The best order of 7 unequal ions on a ring

7 classical particles move on a circle of radius 1: 1 of kind A (charge q = 1), 1 of kind B (charge q = 2), 2 of kind C (charge q = 4), 1 of kind D (charge q = 6) and 2 of kind E (charge q = 9). A pair at chord distance r adds qq′/r. Find the order in the ground state, and enclose its energy E₀.

Bounds, including the cost of other orders, are rounded outwards (lower ones down, upper ones up), and the closest rival's energy down and its slack up. Percentages come from the printed bounds.

Clusters first. Each pair is best off diametrically opposite, which gives AB 1 × 1, AC 2 × 2, AD 1 × 3, AE 2 × 4.5, BC 2 × 4, BD 1 × 6, BE 2 × 9, CC 1 × 8, CD 2 × 12, CE 4 × 18, DE 2 × 27, EE 1 × 40.5. So E₀ ≥ 247.5. The sum of a triple's three such pair energies has the minimum (certified as below) ABC 7.859 (×2), ABD 11.073 (×1), ABE 15.824 (×2), ACC 13.321 (×1), ACD 18.665 (×2), ACE 26.573 (×4), ADE 37.140 (×2), AEE 52.820 (×1), BCC 18.276 (×1), BCD 24.912 (×2), BCE 34.671 (×4), BDE 46.755 (×2), BEE 64.564 (×1), CCD 36.823 (×1), CCE 50.162 (×2), CDE 65.133 (×4), CEE 87.046 (×2), DEE 108.713 (×1). Each pair lies in 5 triples, and dividing the total by 5 gives E₀ ≥ 277.56. The 35 clusters of 4, divided by 10, give 301.80. The 21 clusters of 5, divided by 10, give 322.68.

In a fixed cyclic order a pair's angle θ stays between 0 and 2π, and with r = 2 sin(θ/2) its energy has a second derivative of at least (1/8)qq′. Under shifts δ with Σqδ = 0, the pairs' Taylor terms ½ × (1/8)qq′(δ − δ′)² add up to (35/16)Σqδ², as Σq = 35. So trial angles with net torques G (per radian) bound their whole order by E ≥ E_trial − Σ (4/35)G²/q. Take ADBECCE at 0, 39.6, 85, 138.4, 201.8, 249.5, 313 degrees. For each later particle, a row gives the distance, the pair energy and the torque on that particle, each calculated from the angles.
A₁ | 0.677, 8.8564, 12.2998 | 1.351, 1.48019, 0.8077 | 1.87, 4.81373, 0.9143 | 1.964, 2.03675, −0.1961 | 1.643, 2.43414, −0.8443 | 0.797, 11.28529, −12.9772
D₂ | 0.772, 15.54783, 18.5841 | 1.519, 35.56041, 15.2395 | 1.976, 12.14624, 0.951 | 1.932, 12.42041, −1.6582 | 1.372, 39.36903, −20.8887
B₃ | 0.899, 20.03031, 19.9129 | 1.703, 4.69634, 1.4446 | 1.982, 4.03687, 0.2747 | 1.827, 9.85173, −2.1931
E₄ | 1.051, 34.25494, 27.7317 | 1.649, 21.82823, 7.487 | 1.998, 40.54501, 0.956
C₅ | 0.809, 19.78515, 22.3766 | 1.65, 21.81518, 7.4686
C₆ | 1.052, 34.20662, 27.6386
particle | G | slack
A₁ | −0.0042 | 2.02×10⁻⁶
D₂ | 0.0721 | 9.90×10⁻⁵
B₃ | −0.0473 | 0.000128
E₄ | −0.108 | 0.000148
C₅ | 0.086 | 0.000211
C₆ | −0.0028 | 2.24×10⁻⁷
E₇ | 0.0042 | 2.24×10⁻⁷
The rows' pair energies sum to 30.9065 + 115.04392 + 38.61525 + 96.62818 + 41.60033 + 34.20662. The minimum for ADBECCE is therefore in [357.00021, 357.00081].

trial for ADBECCE | lower | upper | gap/E₀
equal spacing | 321 | 364 | 12%
equilibrium rounded to 5° | 355.0 | 357.3 | 0.64%
equilibrium rounded to 1° | 356.929 | 357.013 | 0.024%
equilibrium rounded to 0.1° | 357.00021 | 357.00081 | 0.00017%
Measured from the final upper bound, the cluster bounds leave 31%, 22%, 15% and 9.6%.

The closest rival, ADCCEBE, taken at 0, 39.6, 93.4, 140.5, 203.9, 258.5, 313, has the torques 0.015, −0.133, 0.047, 0.052, 0.015, −0.058, 0.062, so it can't go below its energy less its slack, 357.0295 − 0.0008 = 357.0287. Certifying all 90 orders (up to rotation and reflection) at their equilibria, in interval arithmetic, took 0.2 s. The table has the lowest 14 and the highest two.
rank | order | spacings, each to the nearest degree | E, at least
1 | ADBECCE | 40, 45, 53, 63, 48, 63, 47 | 357.00072
2 | ADCCEBE | 40, 54, 47, 63, 55, 55, 47 | 357.0294
3 | ACEBDCE | 33, 64, 53, 45, 55, 64, 46 | 357.0473
4 | ACECDBE | 33, 64, 64, 55, 45, 53, 46 | 357.0514
5 | ACDCEBE | 33, 54, 55, 64, 55, 54, 46 | 357.0610
6 | ADCEBCE | 40, 55, 64, 53, 39, 63, 47 | 357.0651
7 | ADCECBE | 40, 55, 64, 63, 39, 53, 47 | 357.0674
8 | AEBDCCE | 49, 53, 45, 54, 47, 63, 49 | 357.117
9 | ACDBECE | 33, 54, 45, 53, 65, 64, 46 | 357.135
10 | ADCBECE | 40, 54, 38, 53, 64, 65, 47 | 357.176
11 | AEBCDCE | 49, 53, 38, 54, 55, 64, 49 | 357.189
12 | ABECDCE | 25, 53, 64, 55, 55, 64, 45 | 357.206
13 | ACEBECD | 32, 63, 55, 55, 64, 54, 38 | 357.243
14 | ACCEBDE | 33, 47, 63, 54, 46, 72, 46 | 357.304
89 | ABCDEEC | 23, 36, 53, 72, 83, 62, 30 | 359.15
90 | ABCEEDC | 23, 36, 63, 83, 72, 53, 30 | 359.16
The first equilibrium's energy is at most 357.00073. So 357.00072 ≤ E₀ ≤ 357.00073, and the ground state is ADBECCE. Any inequivalent order costs at least 0.028 more, about 0.0078% of E₀.